The best order of 6 unequal ions in a linear harmonic trap

6 classical particles move on the x axis: 3 of kind A (charge q = 1, trap energy 0.5x²) and 3 of kind B (charge q = 4, trap energy 2x² − 0.8x). A pair at distance r adds qq′/r. Find the order in the ground state, and enclose its energy E₀.

Bounds, including the cost of other orders, are rounded outwards (lower ones down, upper ones up), and the closest rival's energy down and its slack up. Percentages come from the printed bounds.

In a fixed order each pair energy is convex in x′ − x, so it lies above its tangent at trial positions, a constant force qq′/r². The particles then decouple. With G the net force on one from the others and the linear term, minimizing kx²/2 − Gx, where k = q, gives E ≥ E_trial − Σ (kx − G)²/(2k) for that whole order. Take AAABBB at −3.19, −2.42, −1.75, −0.69, 0.78, 2.36. For each later particle, a row gives the distance, the pair energy and the force on that particle.
A₁ | 0.77, 1.2987, 1.6866 | 1.44, 0.69444, 0.4823 | 2.5, 1.6, 0.64 | 3.97, 1.00756, 0.2538 | 5.55, 0.72072, 0.1299
A₂ | 0.67, 1.49254, 2.2277 | 1.73, 2.31214, 1.3365 | 3.2, 1.25, 0.3906 | 4.78, 0.83682, 0.1751
A₃ | 1.06, 3.77358, 3.56 | 2.53, 1.58103, 0.6249 | 4.11, 0.97324, 0.2368
B₄ | 1.47, 10.88435, 7.4043 | 3.05, 5.2459, 1.72
B₅ | 1.58, 10.12658, 6.4092
particle | G | kx | slack
A₁ | −3.1926 | −3.19 | 3.4×10⁻⁶
A₂ | −2.4433 | −2.42 | 0.00027
A₃ | −1.7117 | −1.75 | 0.00073
B₄ | −2.7878 | −2.76 | 9.7×10⁻⁵
B₅ | 3.0644 | 3.12 | 0.00039
B₆ | 9.471 | 9.44 | 0.00012
The rows' pair energies sum to 5.32142 + 5.8915 + 6.32785 + 16.13025 + 10.12658, and the trap adds 20.89570. The minimum for AAABBB is therefore in [64.6916, 64.6934].

trial for AAABBB | lower | upper | gap/E₀
equal spacing 1.1 from −3.55, matched to the equilibrium | 38 | 70 | 49%
equilibrium rounded to 0.1 | 63.94 | 64.74 | 1.2%
equilibrium rounded to 0.01 | 64.6916 | 64.6934 | 0.0028%
equilibrium rounded to 0.001 | 64.693031 | 64.693128 | 0.00015%

The closest rival, AABBBA, taken at −3.1, −2.3, −1.1, 0.4, 1.9, 3.2, has the unbalanced forces 0.026, 0.276, −0.127, −0.435, 0.109, −0.048, so it can't go below its energy less its slack, 64.972 − 0.067 = 64.905. Certifying all 20 orders at their equilibria, in interval arithmetic, took 0.03 s. The table has the lowest 14 and the highest two.
rank | order | spacings | E, at least
1 | AAABBB | 0.77, 0.67, 1.06, 1.47, 1.58 | 64.693120
2 | AABBBA | 0.81, 1.16, 1.48, 1.52, 1.29 | 64.962
3 | AABABB | 0.80, 1.15, 0.98, 0.99, 1.57 | 65.219
4 | AABBAB | 0.81, 1.16, 1.47, 1.00, 1.07 | 65.395
5 | ABABBA | 1.34, 1.00, 1.00, 1.50, 1.29 | 65.76
6 | ABBBAA | 1.36, 1.52, 1.47, 1.10, 0.78 | 65.98
7 | ABBABA | 1.36, 1.50, 0.97, 1.02, 1.28 | 66.07
8 | ABAABB | 1.33, 0.96, 0.57, 0.95, 1.56 | 66.20
9 | ABABAB | 1.34, 1.00, 0.98, 0.99, 1.07 | 66.20
10 | ABBAAB | 1.35, 1.49, 0.93, 0.58, 1.02 | 66.68
11 | BAABBA | 1.00, 0.58, 0.96, 1.49, 1.29 | 67.13
12 | BABBAA | 1.05, 1.01, 1.46, 1.10, 0.78 | 67.17
13 | BABABA | 1.04, 1.00, 0.96, 1.01, 1.28 | 67.27
14 | BAABAB | 0.99, 0.58, 0.95, 0.98, 1.06 | 67.59
19 | BABAAB | 1.03, 0.99, 0.92, 0.58, 1.02 | 67.90
20 | BBAAAB | 1.54, 0.90, 0.54, 0.55, 1.00 | 68.59
The first equilibrium's energy is at most 64.693121. So 64.693120 ≤ E₀ ≤ 64.693121, and the ground state is AAABBB. Any other order costs at least 0.26 more, about 0.40% of E₀.